Ising model on the two-sublattice honeycomb lattice, with J₁, J₂, J₂′, Y and h

The infinite two-sublattice honeycomb lattice consists of the integer points (x, y) with x − y ≡ 1 (type A) or 2 (type B) mod 3, with metric R² = x² + xy + y². Each site has a spin σ = ±1, and H = Σ J σᵢσⱼ + Σ Y σᵢσⱼσₖσₗ − Σ h σᵢ, counting each pair once, with couplings labelled by symmetry class. Y acts on every image of the centred triangle (1,−1), (1,0), (2,0), (0,1) (1/2 per site).

class | R² | example | pairs per site
1 | 1 | (1,0) to (0,1), A–B | 3/2
2 | 3 | (1,0) to (0,2), A–A | 3/2
2′ | 3 | (2,0) to (0,1), B–B | 3/2

Bound the ground-state energy per site, E₀, for (J₁, J₂, J₂′, Y, h) = (3, 2, 1, 1, 10), (3, 1, 1, −1, 5) and (3, −3, 1, −1, 1).

With spatial averages M = ⟨σ⟩, C = ⟨σᵢσⱼ⟩ and U = ⟨σᵢσⱼσₖσₗ⟩, the energy per site is E = (3/2)J₁C₁ + (3/2)J₂C₂ + (3/2)J₂′C₂′ + (1/2)YU − (1/2)hM_A − (1/2)hM_B. An inequality that holds in every state of a small cluster can be averaged over all the cluster's symmetry images. That makes it a linear constraint on these moments in any configuration, periodic or not. Below, a, b, c, … are the values on a cluster's sites, in order, and brackets give the classes of their pairs. Each step adds a constraint that the last optimum violates, and minimizes E again. The steps were picked from a wider search, with the final certificate known.

For (3, 2, 1, 1, 10), E = −5M_A − 5M_B + (9/2)C₁ + 3C₂ + (3/2)C₂′ + (1/2)U. Term by term, E ≥ −39/2 at the moments (M_A, M_B, C₁, C₂, C₂′, U) = (1, 1, −1, −1, −1, −1).
On the pair a (1,0), b (0,1) [types AB; in class 1], L₁ = ⟨(1−a)(1−b)⟩ = 1 − M_A − M_B + C₁ ≥ 0. It was −2 at the last optimum; now linear programming gives E ≥ −21/2 at (1, 1, 1, −1, −1, −1).
On (1,0), (0,2) [types AA; in class 2], L₂ = ⟨(1−a)(1−b)⟩ = 1 − 2M_A + C₂ ≥ 0. It was −2; now E ≥ −10 at (0, 1, 0, −1, −1, −1).
On (2,0), (0,1) [types BB; in class 2′], L₃ = ⟨(1−a)(1−b)⟩ = 1 − 2M_B + C₂′ ≥ 0. It was −2; now E ≥ −19/2 at (0, 0, −1, −1, −1, −1).
On the equilateral triangle a (1,0), b (−1,1), c (0,2) [types AAA; all pairs in class 2], ⟨(a+b+c)²⟩ = 3 + 6C₂ ≥ 1, as the sum is odd, so L₄ = 1 + 3C₂ ≥ 0. It was −2; now E ≥ −23/3 at (1/3, 0, −2/3, −1/3, −1, −1).
On (1,−1), (2,0), (0,1) [types BBB; all pairs in class 2′], (a+b+c)² ≥ 1 gives L₅ = 1 + 3C₂′ ≥ 0. It was −2; now E ≥ −41/6 at (1/3, 1/3, −1/3, −1/3, −1/3, −1).
On the centred triangle a (1,0), b (−1,1), c (0,1), d (0,2) [types AABA; ac, bc, cd in class 1; ab, ad, bd in 2], ⟨(a+b+c+d−1)²⟩ = 5 − 6M_A − 2M_B + 6C₁ + 6C₂ ≥ 1, so L₆ = 2 − 3M_A − M_B + 3C₁ + 3C₂ ≥ 0. It was −4/3; now E ≥ −101/18 at (5/9, 1/3, −1/9, 1/9, −1/3, −1).
On the centred triangle a (1,−1), b (1,0), c (2,0), d (0,1) [types BABB; ab, bc, bd in 1; ac, ad, cd in 2′], ⟨(a+b+c+d−1)²⟩ = 5 − 2M_A − 6M_B + 6C₁ + 6C₂′ ≥ 1, so L₇ = 2 − M_A − 3M_B + 3C₁ + 3C₂′ ≥ 0. It was −8/9; now E ≥ −11/2 at (1/2, 1/2, 0, 0, 0, −1).
The certificate is E + 11/2 = (3/2)L₁ + (3/8)L₂ + (9/8)L₃ + (7/8)L₆ + (1/8)L₇ + (1/2)(1 + U), in which no term is negative. From above, a search of periodic cells suggests σ = −1 only at (1,0), (1,2), with periods (2,2), (−2,4) (8-site 2×2 cell). Per cell 6 of 12, 6 of 12 and 6 of 12 pairs are antiparallel, which matches the optimum, so E₀ = −11/2.
Relative to the ordering energy (a uniformly random configuration’s energy minus this one’s), 11/2, the gap went 255%, 91%, 82%, 73%, 39%, 24%, 2.0%, 0, and dropping one constraint reopens it to 36% (L₁), 6.1% (L₂), 18% (L₃), 14% (L₆) or 2.0% (L₇). For general couplings the multipliers are (3J₁ − 9J₂ − 9J₂′ + 3h)/8 on L₁, (9J₂′ + 3h − 9J₁ − 3J₂)/16 on L₂, (9J₂ + 3h − 9J₁ − 3J₂′)/16 on L₃, (3J₁ + 9J₂ − 3J₂′ − h)/16 on L₆, (3J₁ − 3J₂ + 9J₂′ − h)/16 on L₇ and Y/2 on (1 + U). Varying J₂′ alone, the proof holds for 7/9 ≤ J₂′ ≤ 7/3.

For (3, 1, 1, −1, 5), E = −(5/2)M_A − (5/2)M_B + (9/2)C₁ + (3/2)C₂ + (3/2)C₂′ − (1/2)U. With L₁ to L₇, E ≥ −4 at (1, −1, −1, 1, −1/3, 1).
On (1,0), (2,0), (0,1) [types ABB; ab, ac in 1; bc in 2′], (a+b+c)² ≥ 1 gives L₈ = 1 + 2C₁ + C₂′ ≥ 0. It was −4/3, but (−1, 1, −1, −1/3, 1, 1) still reaches −4.
On (1,0), (0,1), (0,2) [types ABA; ab, bc in 1; ac in 2], (a+b+c)² ≥ 1 gives L₉ = 1 + 2C₁ + C₂ ≥ 0. It was −4/3; now E ≥ −18/5 at (1/5, 1/5, −3/5, 1/5, 1/5, 1).
On the centred triangle a (1,−1), b (1,0), c (2,0), d (0,1) [types BABB], add these lines, whose means follow the arrows:
  ab + bc + bd → 3C₁
  −(ac + ad + cd) → −3C₂′
  −3abcd → −3U
Over 2⁴ states the least sum is −3, so L₁₀ = 1 + C₁ − C₂′ − U ≥ 0. It was −4/5; now E ≥ −23/7 at (5/7, −1/7, −3/7, 3/7, −1/7, 5/7).
The certificate is E + 23/7 = (9/28)L₁ + (3/28)L₂ + (13/28)L₆ + (4/7)L₇ + (2/7)L₈ + (1/2)L₁₀. Take σ = −1 only where 4x − y ≡ 1, 8, 11, 14, 20 mod 21 (14-site √7×√7 cell). Per cell 15 of 21, 6 of 21 and 12 of 21 pairs are antiparallel, which matches the optimum, so E₀ = −23/7.
Relative to the ordering energy, 23/7, the gap went 22%, 22%, 9.6%, 0, and dropping one constraint reopens it to 6.5% (L₁), 1.4% (L₂), 15% (L₆), 22% (L₇), 12% (L₈) or 9.6% (L₁₀). The simpler choice of σ = −1 only where 4x − y ≡ 1, 8, 11, 14 mod 15 (10-site cell) has moments (3/5, −1/5, −1/3, 1/5, −1/3, 1), so the certificate's nonzero term is L₁ = 4/15, and it lies (9/28)·(4/15) = 3/35 above the lower bound.

For (3, −3, 1, −1, 1), E = −(1/2)M_A − (1/2)M_B + (9/2)C₁ − (9/2)C₂ + (3/2)C₂′ − (1/2)U. With L₁ to L₁₀, E ≥ −22/3 at (1, −1/3, −1/3, 1, −1/3, 1).
The certificate is E + 22/3 = (1/4)L₁ + (1/12)L₇ + (7/4)L₈ + (1/2)L₁₀ + (1/6)(1 − M_A) + (9/2)(1 − C₂). Take σ = −1 only at (2,0), (0,1), with periods (3,0), (0,3) (6-site √3×√3 cell). Per cell 6 of 9, 0 of 9 and 6 of 9 pairs are antiparallel, which matches the optimum, so E₀ = −22/3.
Relative to the ordering energy, 22/3, dropping one constraint reopens the gap to 2.3% (L₁), 32% (L₈) or 9.1% (L₁₀). Dropping just L₇ costs nothing. For general couplings the multipliers are (3J₁ − 6J₂′ + 3Y + h)/4 on L₁, (6J₂′ + h − 3J₁ − 3Y)/12 on L₇, (3J₁ + Y − h)/4 on L₈, −Y/2 on L₁₀, (6J₂′ + h − 3J₁ − 3Y)/6 on (1 − M_A) and −3J₂/2 on (1 − C₂). Varying J₂′ alone, the proof holds for 5/6 ≤ J₂′ ≤ 7/6. Below 5/6 the structure is beaten by σ = −1 on type A and σ = +1 on type B, with moments (−1, 1, −1, 1, 1, −1).

The searches whose results were kept took 0.5 s.